Lehmann's bounds on three ¹A₁ levels of He₂H₃⁵⁺ (zigzag, R = 1.5 bohr)

Two electrons move in the continuum around fixed nuclei: He(1), H(1), H(2), H(3) and He(2) form a planar zigzag with bonds R and angles of 120°, where R = 1.5. In atomic units Ĥ = h₁ + h₂ + 1/r₁₂, with h = −∇²/2 − 2/r_He(1) − 1/r_H(1) − 1/r_H(2) − 1/r_H(3) − 2/r_He(2). Energies omit the nuclear repulsion, 2·1/1.5 + 2·2/1.5 + 1/2.598 + 2·2/2.598 + 2·2/3.969 + 4/5.196 ≈ 7.702. The point group is C2v, with He(1) at (0, −2.60, −0.21), H(1) at (0, −1.30, 0.54) and H(2) at (0, 0, −0.21) and the others placed by symmetry. In the sector ¹A₁ (totally symmetric), the levels are E₀ ≤ E₁ ≤ …, with each multiplet counted once. Enclose the lowest few together.

Energy bounds are rounded outwards (lower ones and ρ down, upper ones up), and certified gaps are rounded up. Heights above E₀ and their percentages come from the printed bounds.

The states of h below −1.07 are counted by the eigenvalues above 1 of its Birman–Schwinger kernel. Expanding that in 1925 Sturmians, with a bound on the rest, shows that eigenvalue number 29 is at most 0.988, so there are only 28: 11×a₁ + 8×b₂ + 5×b₁ + 4×a₂. Gaussian orbitals |i⟩ approximate those, and a₁ + b₂ + a₂ more allow for correlation. Bounds on their residuals prove h ≥ Σ eᵢ|i⟩⟨i| − 1.07(1 − P), where P projects on all 31. These are the main ones used below, with their radius about the centre of charge, their mean inverse distance from each kind of centre (which shows where they sit) and their e:

orbital | √⟨r²⟩ | ⟨1/r_He(1)⟩ | ⟨1/r_H(1)⟩ | ⟨1/r_H(2)⟩ | e
1a₁ | 2.36 | 0.93 | 0.60 | 0.53 | −3.826
1b₂ | 2.51 | 1.02 | 0.55 | 0.43 | −3.785
2a₁ | 1.73 | 0.59 | 0.67 | 1.04 | −3.252
2b₂ | 2.05 | 0.60 | 0.84 | 0.61 | −2.669
3a₁ | 2.0 | 0.40 | 0.62 | 0.73 | −2.384
3b₂ | 2.6 | 0.44 | 0.46 | 0.47 | −2.002

Without repulsion a configuration has its bare energy, the sum of its e. A state with an electron outside P is only known to lie above −3.826 − 1.07 = −4.896, a ceiling on every bound from these orbitals. Bazley's projection restores part of the repulsion: by Cauchy–Schwarz, 1/r₁₂ is at least the operator that is (Q r₁₂ Q)⁻¹ on a set Q of configurations and 0 elsewhere, so that replacement lowers every level.

Alone in Q, a configuration is lifted by 1/⟨r₁₂⟩, which is less than its true ⟨1/r₁₂⟩, while the others stay at their bare energies. The lowest few are:

sector | configuration | bare | ⟨r₁₂⟩ | bare + 1/⟨r₁₂⟩ | ⟨1/r₁₂⟩
¹A₁ | (1a₁)² | −3.826 − 3.826 = −7.652 | 2.853 | −7.30 | 0.636
¹A₁ | (1b₂)² | −3.785 − 3.785 = −7.570 | 2.973 | −7.23 | 0.691
¹A₁ | 1a₁ 2a₁ | −3.826 − 3.252 = −7.078 | 2.476 | −6.67 | 0.662
¹A₁ | (2a₁)² | −3.252 − 3.252 = −6.504 | 2.140 | −6.04 | 0.684
¹A₁ | 1b₂ 2b₂ | −3.785 − 2.669 = −6.454 | 2.764 | −6.09 | 0.626
¹A₁ | 1a₁ 3a₁ | −3.826 − 2.384 = −6.210 | 2.779 | −5.85 | 0.483
¹A₁ | 1b₂ 3b₂ | −3.785 − 2.002 = −5.787 | 3.170 | −5.47 | 0.477

That projection supplies a ρ ≤ Eₙ. Take the lowest n Ritz functions ψ of K correlated Gaussians, with upper bounds λ and residuals r = (Ĥ − λ)ψ. If their matrix of (Ĥ − x)(Ĥ − ρ) has k negative eigenvalues, then at least k levels lie between x and ρ, so Eₙ₋ₖ > x. That is Lehmann's bound. Even with half its kinetic energy, h is certified to stay above −7.6. So with T the electrons' kinetic energy and any s > 0, Ĥ + c ≥ (T + s)/2 for c = 15.2 + s/2. Dividing the product by Ĥ + c gives a weighted bound, in which (ρ + c)μ takes the place of ‖r‖² when x is near λ, for a certified μ ≥ 2⟨r|(T + s)⁻¹|r⟩. For comparison, "one by one" estimates the gap from applying that to single functions from the top down, each taking as its ρ the better of the result for the level above and Bazley's bound on it.

¹A₁ has 12·13/2 (a₁⊗a₁) + 9·10/2 (b₂⊗b₂) + 5·6/2 (b₁⊗b₁) + 5·6/2 (a₂⊗a₂) = 153 configurations. With Q made from the lowest orbitals:

orbitals | size of Q | E₀ ≥ | E₁ ≥ | E₂ ≥ | E₃ ≥
1 | 1 | −7.570 | −7.302 | −7.078 | −6.504
2 | 2 | −7.393 | −7.078 | −6.834 | −6.504
3 | 4 | −7.388 | −6.859 | −6.530 | −6.454
4 | 6 | −7.387 | −6.855 | −6.517 | −6.210
6 | 10 | −7.387 | −6.852 | −6.517 | −5.988
9 | 18 | −7.387 | −6.848 | −6.512 | −5.977
13 | 35 | −7.386 | −6.838 | −6.504 | −5.964
28 | 127 | −7.386 | −6.833 | −6.496 | −5.954
29 | 139 | −7.386 | −6.833 | −6.495 | −5.951
31 | 153 | −7.386 | −6.831 | −6.493 | −5.951

Take n = 3, ρ = −5.951, s = 5 and c = 17.7. In brackets is each Ritz value's gap to its weighted lower bound, with both rounded outwards:

K | λ₀ | λ₁ | λ₂ | seconds
12 | −7.329 (1.439) | −6.711 (1.303) | −6.337 (1.512) | 0.8
24 | −7.361 (0.157) | −6.763 (0.517) | −6.393 (0.830) | 1.7
48 | −7.369 (0.033) | −6.779 (0.097) | −6.411 (0.206) | 4.9
96 | −7.3709 (0.0059) | −6.782 (0.019) | −6.415 (0.036) | 15
192 | −7.37124 (0.00083) | −6.7833 (0.0025) | −6.4156 (0.0049) | 53
384 | −7.371283 (0.000078) | −6.78344 (0.00034) | −6.41571 (0.00066) | 220

At K = 384, the certified gaps compare with the estimates from the matrix's diagonal alone:

level | ‖r‖²/(ρ − λ) | unweighted gap | μ(ρ + c)/(ρ − λ) | weighted gap | one by one
E₀ | 0.144/1.420283 ≈ 0.10 | 0.11 | 9.41×10⁻⁶·11.749/1.420283 ≈ 7.8×10⁻⁵ | 0.000078 | 0.00017
E₁ | 0.126/0.83244 ≈ 0.15 | 0.16 | 2.30×10⁻⁵·11.749/0.83244 ≈ 0.00032 | 0.00034 | 0.00071
E₂ | 0.142/0.46471 ≈ 0.31 | 0.31 | 2.57×10⁻⁵·11.749/0.46471 ≈ 0.00065 | 0.00066 | 0.00065

level | leading configurations (uncertified) | best enclosure | height above E₀
E₀ | (1a₁)² 55%, (1b₂)² 43% | [−7.371361, −7.371283] | —
E₁ | 1a₁ 2a₁ 38%, (1a₁)² 29% | [−6.78378, −6.78344] | [0.587503, 0.587921] (±0.036%)
E₂ | 1a₁ 2a₁ 42%, (1b₂)² 22% | [−6.41637, −6.41571] | [0.954913, 0.955651] (±0.039%)